Magnetization steps of spins 1 and 3/2 on a closed ladder of 3 rungs with crossed diagonals

Sites 1, 4 have spin s = 1; sites 2, 3, 5, 6 have spin s = 3/2. H = Σ J Sᵢ·Sⱼ over 15 bonds:
J = 3 on 1–4
J = 1 on 1–2, 1–3, 1–5, 1–6, 2–3, 2–4, 2–5, 2–6, 3–4, 3–5, 3–6, 4–5, 4–6, 5–6
Bound the lowest energy E(S) of each total spin. With M the total Sᶻ, which M are provably the ground state's in H − hM?

Bounds on E(S) are rounded outwards (lower ones down, upper ones up). Gaps, steps and percentages come from the printed numbers.

The polarized state has E(8) = 8×1.5 + 3 + 6×2.25 = 28.5. A magnon Σ uᵢS⁻ᵢ lowers this by ε if εuᵢ = Σⱼ J sⱼ(uᵢ − uⱼ). Here Σⱼ J sⱼ is 9 on {1,4} and 6.5 on {2,3,5,6}, which leads to ε(ε − 8)⁴(ε − 12) = 0. The largest ε is 12. With each spin split into 2s spins 1/2, magnons are bosons whose hard cores and SᶻSᶻ repulsion (J > 0) only raise the energy, so E(8 − k) ≥ 28.5 − 12k, and ε is the saturation field. A mode with this ε has u = 1 on {1} and −1 on {4}, and 0 elsewhere.

For S = 6, split H − 6M into solvable pieces, whose minima add up to a lower bound. S(A) sums the spins on the sites A, and a ⊗ b → c gives the sizes of two spins and of their sum. M′ is a piece's own M:
  2 S₁·S₄ is least at 1 ⊗ 1 → 0: 2×(−2) = −4
  0.5 S(1…6)² − 6M′ is least at spin 5: 0.5×30 − 6×5 = −15
Bonds in several pieces get their full J: 2 + 1 = 3 on 1–4. The pieces' fields total 6 on every site. Subtract the squares' s(s+1) terms, 9.5. The sum is −4 − 15 − 9.5 = −28.5, so at M = S, E(S) ≥ −28.5 + 6S.

A moment bound minimizes ⟨H⟩ requiring only ⟨O†O⟩ ≥ 0 for spin polynomials O of a given degree (at degree 3, scalars and vectors on connected sites), and that S² acts as S(S+1) in the moments used. From degree 2 it also uses two facts about a sector's lowest state: ⟨[H, Sᵢ·Sⱼ×Sₖ]⟩ = 0, and ⟨[O, [H, O]]⟩ ≥ 0 for O = Σ c Sᵢ·Sⱼ. At S = 6 the sizes are 3 (<0.1 s), 15 (<0.1 s) and 49 (0.3 s) moments. Certified bounds on E(S), with the pieces retuned for each S:
S | multiplets | magnons ≥ | pieces ≥ | degree 1 ≥ | degree 2 ≥ | degree 3 ≥ | trial ≤
7 | 5 | 16.500 | 16.500 | 14.499 | 16.499 | 16.499 | 16.500
6 | 15 | 4.500 | 7.500 | 7.499 | 7.499 | 7.499 | 7.501
5 | 33 | −7.500 | 1.500 | 1.499 | 1.499 | 1.499 | 1.501
4 | 56 | −19.500 | −3.500 | −3.501 | −3.501 | −3.501 | −3.499
3 | 76 | −31.500 | −7.500 | −7.501 | −7.501 | −7.501 | −7.499
2 | 81 | −43.500 | −10.500 | −10.501 | −10.501 | −10.501 | −10.499
1 | 63 | −55.500 | −12.500 | −12.501 | −12.501 | −12.501 | −12.499
0 | 24 | −67.500 | −13.500 | −13.501 | −13.501 | −13.501 | −13.499

Relative to the spectrum's width, about 28.5 + 13.499 = 41.999, the worst gaps to the trial energies are 129% for magnons (at S = 0), mere rounding for pieces, 4.8% for degree 1 (at S = 7), mere rounding for degree 2 and mere rounding for degree 3.

M = S is lowest wherever its trial energy − hS is below the lower bound − hS′ of every other spin S′. That proves these steps below saturation:
  M = 0 between h = 0 and −12.5 + 13.499 = 0.999
  M = 1 between h = −12.499 + 13.5 = 1.001 and −10.5 + 12.499 = 1.999
  M = 2 between h = −10.499 + 12.5 = 2.001 and −7.5 + 10.499 = 2.999
  M = 3 between h = −7.499 + 10.5 = 3.001 and −3.5 + 7.499 = 3.999
  M = 4 between h = −3.499 + 7.5 = 4.001 and 1.5 + 3.499 = 4.999
  M = 5 between h = 1.501 + 3.5 = 5.001 and 7.5 − 1.501 = 5.999
  M = 6 between h = 7.501 − 1.5 = 6.001 and 16.5 − 7.501 = 8.999
  M = 7 between h = 16.5 − 7.5 = 9 and 28.5 − 16.5 = 12
The widest of these, at 7/8 of the full M, spans 25% of the saturation field.